An electron in a layer with a Coulomb-like wall potential and an electric field: Temple and Lehmann bounds

In effective atomic units, H = −½ d²/dz² − 0.5/z + 0.01z acts in the 1D continuum region 0 < z < 10, with ψ = 0 on both walls. The electric force is 0.01, towards the left wall. Enclose E, the lowest level.

Bounds, including intermediate ones, are rounded outwards (lower ones down, upper ones up). Gaps and percentages come from the printed numbers.

If E < ρ ≤ E₂, the second level, then (H − E)(H − ρ) ≥ 0. That gives Temple's E ≥ ⟨H⟩ − variance/(ρ − ⟨H⟩) whenever ⟨H⟩ < ρ. The term 0.01z is at least 0. Removing the wall at z = 10 lowers every level, to the Coulomb level n = 2, so E₂ ≥ −0.5²/(2·2²) = −0.03125. A share 0.8 of the kinetic energy holds −0.5/z above its level n = 1, −0.125/0.8. The other 0.2 sees the empty cavity, whose second level exceeds 0.1973, so E₂ ≥ 0.2·0.1973 − 0.125/0.8 ≥ −0.1168. The tangent 0.5/z ≤ (1/8)/z² + 1/2 turns the empty cavity's Bessel order 1/2 into 0. That function's second positive zero exceeds 5.52, so E₂ ≥ 5.52²/200 − 1/2 ≥ −0.3477. Rounding down, take ρ = −0.04.

Put z = 10x and write ψ = f(x). On 0 < x < 1,
  Hf = [−x f″ − (10 − 20x²)f]/(200x).
The measure is dx, and f needs f(0) = 0 and f(1) = 0. The first four basis functions are
  f₁ = x − x²,  Hf₁ = −1/25 + (1/20)x + (1/10)x² − (1/10)x³
  f₂ = x² − x³,  Hf₂ = −1/100 − (1/50)x + (1/20)x² + (1/10)x³ − (1/10)x⁴
  f₃ = x³ − x⁴,  Hf₃ = −(3/100)x + (1/100)x² + (1/20)x³ + (1/10)x⁴ − (1/10)x⁵
  f₄ = x⁴ − x⁵,  Hf₄ = −(3/50)x² + (1/20)x³ + (1/20)x⁴ + (1/10)x⁵ − (1/10)x⁶
i, j | ⟨fᵢ, fⱼ⟩ | ⟨fᵢ, Hfⱼ⟩ | ⟨Hfᵢ, Hfⱼ⟩
1, 1 | 1/30 | −1/1200 | 19/52500
1, 2 | 1/60 | 1/8400 | 31/168000
2, 2 | 1/105 | 3/7000 | 13/90000
1, 3 | 1/105 | 11/42000 | 43/360000
2, 3 | 1/168 | 53/126000 | 167/1260000
3, 3 | 1/252 | 103/252000 | 481/3300000
1, 4 | 1/168 | 2/7875 | 61/630000
2, 4 | 1/252 | 13/36000 | 37/288750
3, 4 | 1/360 | 1/2772 | 42491/277200000
4, 4 | 1/495 | 61/184800 | 3973/23400000

Alone, f₁ has ⟨H⟩ = −1/40 ≈ −0.025, which isn't below −0.04, so it gives no lower bound.
The 2×2 secular equation 14000ε² − 840ε − 131 = 0 has roots −0.071277 and 0.13128 (rounded up), so E ≤ −0.071277. Lehmann's vector, which maximizes the Temple bound, is near
  f = f₁ − f₂ = x − 2x² + x³,
  Hf = −3/100 + (7/100)x + (1/20)x² − (1/5)x³ + (1/10)x⁴,
with ⟨H⟩ = −27/400 ≈ −0.0675 and variance 0.009860. Subtracting 0.009860/0.0275 ≈ 0.359 gives E ≥ −0.427.
The 3×3 secular equation 3000000ε³ − 1185000ε² − 25600ε + 9989 = 0 has roots −0.091919, 0.091642 and 0.39528 (rounded up), so E ≤ −0.091919. Lehmann's vector is near
  f = 6f₁ − 13f₂ + 8f₃ = 6x − 19x² + 21x³ − 8x⁴,
  Hf = −11/100 + (8/25)x + (3/100)x² − (3/2)x³ + (21/10)x⁴ − (4/5)x⁵,
with ⟨H⟩ = −777/8800 ≈ −0.0883 and variance 0.005669. Subtracting 0.005669/0.0483 ≈ 0.117 gives E ≥ −0.206.
The 4×4 secular equation ε⁴ − 1.16000ε³ + 0.257836ε² + 0.0118018ε − 0.00236609 ≈ 0 has roots −0.096158, 0.089863, 0.32578 and 0.84053 (rounded up), so E ≤ −0.096158. Lehmann's vector is near
  f = 5f₁ − 17f₂ + 21f₃ − 9f₄ = 5x − 22x² + 38x³ − 30x⁴ + 9x⁵,
  Hf = −3/100 − (1/25)x + (2/5)x² − (8/5)x³ + (67/20)x⁴ − 3x⁵ + (9/10)x⁶,
with ⟨H⟩ = −989/10300 ≈ −0.09602 and variance 0.001066. Subtracting 0.001066/0.05602 ≈ 0.01903 gives E ≥ −0.1151.

More polynomials close the gap, which is given relative to Δ = E₂ − E ≈ 0.186:
functions | Ritz upper | Temple with Ritz's vector | Lehmann lower | gap/Δ | seconds
1 | −0.024 | no bound | no bound | – | 0.001
2 | −0.07 | −0.48 | −0.43 | 1.9 | 0.002
3 | −0.09 | −0.22 | −0.20 | 0.59 | 0.004
4 | −0.096 | −0.117 | −0.113 | 0.091 | 0.004
6 | −0.096565 | −0.096597 | −0.096582 | 9.1e-5 | 0.009
8 | −0.0965657069 | −0.0965657221 | −0.0965657130 | 3.3e-8 | 0.01

The lower bound that each floor gives, with four functions (the last is min Hψ/ψ for a polynomial with one node):
floor | ρ | Lehmann
free atom | −0.03125 | −0.1107
shared kinetic energy | −0.1168 | no bound
inverse-square tangent | −0.3477 | no bound
local energy | 0.089 | −0.0985
At ρ = −0.04, raising the lower bound from −0.113 to −0.0965657130 closes 96.7% of the 4-function gap.

The lowest level of H + gz is concave in g, with slope ⟨z⟩. Local-energy bounds put it above −0.09630161 at g = 0.0001, above −0.09683002 at g = −0.0001 and below −0.09656570 at g = 0. The two chords give 2.6409 ≤ ⟨z⟩ ≤ 2.6432.